Ground-state bootstrap of coupled anharmonic modes

On the whole of ℝ³, with ħ = 1, H = ½(p_x² + p_y² + p_z²) + V and
  V = x² + 0.5x⁴ + 0.5y² + 0.25y⁴ + 0.25z⁴ − 0.1x²y² + 0.5y²z².
Bound the ground energy E₀ on both sides.

Bounds, including derived ones, are rounded outwards (lower ones down, upper ones up). Widths, growth factors and percentages come from the printed numbers, and keep two significant digits.

The ground state is invariant under z → −z, y → −y and x → −x. The partial derivatives of V are
  V_x = 2x³ − 0.2xy² + 2x
  V_y = −0.2x²y + y³ + yz² + y
  V_z = y²z + z³
Stationarity, ⟨[H, O]⟩ = 0, gives
  O = xp_x: ⟨p_x²⟩ = 2⟨x⁴⟩ − 0.2⟨x²y²⟩ + 2⟨x²⟩
  O = yp_y: ⟨p_y²⟩ = −0.2⟨x²y²⟩ + ⟨y⁴⟩ + ⟨y²z²⟩ + ⟨y²⟩
  O = zp_z: ⟨p_z²⟩ = ⟨y²z²⟩ + ⟨z⁴⟩
So E₀ = ⟨ε⟩, with ε = 1.5x⁴ − 0.3x²y² + 0.75y⁴ + 1.5y²z² + 0.75z⁴ + 2x² + y².

Every state has ⟨O†O⟩ ≥ 0, and the ground state also has ⟨O†[H, O]⟩ ≥ 0, as O cannot lower its energy. For O = ∂_x + W, with a polynomial W, these are ⟨P⟩ ≥ 0 and ⟨N⟩ ≥ 0, where
  P = xV_x + W² − W_x, N = ½V_xx − 2WV_x + 0.5|∇W|², and likewise in the other variables.

From below:
  O = ∂_x + 1.6x: P₁ = 2x⁴ − 0.2x²y² + 4.56x² − 1.6
  O = ∂_y + 1.4y: P₂ = −0.2x²y² + y⁴ + y²z² + 2.96y² − 1.4
  O = ∂_z + 0.9z: P₃ = y²z² + z⁴ + 0.81z² − 0.9
  ε − 0.5P₁ − 0.5P₂ − 0.5P₃ = 0.5x⁴ − 0.1x²y² + 0.25y⁴ + 0.5y²z² + 0.25z⁴ − 0.28x² − 0.48y² − 0.405z² + 1.95
This equals 1.64 + 0.1y²z² + vᵀGv, where the positive pivots of G's Gaussian elimination show that it is a sum of squares:
  v = (z², y², x², 1), G = [0.25, 0.2, 0, −0.2025; 0.2, 0.25, −0.05, −0.24; 0, −0.05, 0.5, −0.14; −0.2025, −0.24, −0.14, 0.31], pivots ≈ 0.25, 0.090, 0.47, 0.0072
Hence E₀ ≥ 1.64.

From above:
  O = ∂_x + 2.1x: N₄ = −8.4x⁴ + 0.84x²y² − 5.4x² − 0.1y² + 3.205
  O = ∂_y + 1.7y: N₅ = 0.68x²y² − 3.4y⁴ − 3.4y²z² − 0.1x² − 1.9y² + 0.5z² + 1.945
  O = ∂_z + 1.6z: N₆ = −3.2y²z² − 3.2z⁴ + 0.5y² + 1.5z² + 1.28
  −ε − 0.27N₄ − 0.3N₅ − 0.33N₆ = 0.768x⁴ − 0.1308x²y² + 0.27y⁴ + 0.576y²z² + 0.306z⁴ − 0.512x² − 0.568y² − 0.645z² − 1.87125
This equals −2.32 + 0.02y²z² + vᵀGv:
  v = (z², y², x², 1), G = [0.306, 0.278, 0, −0.3225; 0.278, 0.27, −0.0654, −0.284; 0, −0.0654, 0.768, −0.256; −0.3225, −0.284, −0.256, 0.44875], pivots ≈ 0.31, 0.017, 0.52, 0.0097
Hence E₀ ≤ 2.32.

Give weight 1 to x, y and z and weight 2 to each momentum. Both conditions, for all O up to a total weight, and stationarity, for products of two such O, form a semidefinite program in the moments. Its least and greatest ⟨H⟩ bound E₀, and its duals are checked exactly. The width between the bounds is relative to the zero-point energy, E₀ − min V ≈ 1.94.

constraints | free moments | lower | upper | width | seconds
⟨V⟩ with position moments only | 9 | −0.0001 | none | — | 0.06
weight 2, without ⟨O†[H, O]⟩ ≥ 0 | 9 | 1.70 | none | — | 0.07
weight 2 (13 operators) | 9 | 1.70 | 2.31 | 0.31 | 0.1
weight 3 (32 operators) | 22 | 1.9420 | 1.966 | 0.012 | 0.2
weight 4 (71 operators) | 43 | 1.9434213 | 1.94362 | 1.0×10⁻⁴ | 0.5
weight 5 (140 operators) | 81 | 1.94342563 | 1.94342580 | 8.8×10⁻⁸ | 2

Trial states give E₀ ≤ 1.9458 (Hartree product) and E₀ ≤ 1.94342565 (24 oscillator states a variable). The bootstrap's upper bound passes the first at weight 4.

With constraints left out at weight 4, each bound's distance from the opposite end of the best interval, [1.94342563, 1.94342565], grows by the factor in brackets:

restriction | lower | upper
no product of two momenta | 1.943381 (×10) | 1.94362 (×1.0)
no O above weight 2 mixes variables | 1.9397 (×860) | 1.956 (×65)
no O above weight 2 mixes three variables | 1.9434208 (×1.1) | 1.94362 (×1.0)
⟨O†[H, O]⟩ ≥ 0 only to weight 3, stationarity kept | 1.9420 (×330) | 1.966 (×120)
no O of weight 4 acts on x | 1.94311 (×73) | 1.9486 (×27)

The same constraints bound other means. The further columns are uncertified.

mean of | certified at weight 4 | a loose optimum at weight 2, without ⟨O†[H, O]⟩ ≥ 0 | Hartree product state
x² | [0.26944, 0.26955] | 0.3130 | 0.27
y² | [0.33205, 0.33223] | 0.37 | 0.33
z² | [0.41724, 0.41768] | 0.53 | 0.42
x²y² | [0.09020, 0.09033] | 0.14 | 0.089
y²z² | [0.12958, 0.12988] | 0 within 10⁻⁴ | 0.14
x²z² | [0.11230, 0.11263] | 0.15 | 0.11
x⁴ | [0.20593, 0.20609] | 0.09993 | 0.21
p_x² | [0.93290, 0.93303] | 0.80 | 0.93

The loose optimum has ⟨x⁴⟩/⟨x²⟩² = 1.02, while the true ratio is in [2.834, 2.839]. The variance of x is at least 0.269, so the dipole sum rule makes its polarizability at least 4 × 0.269² ≥ 0.289. A Gaussian with variances 0.27, 0.33 and 0.4 gives E₀ ≤ 1.9574, above the best upper bound by 0.72% of the zero-point energy.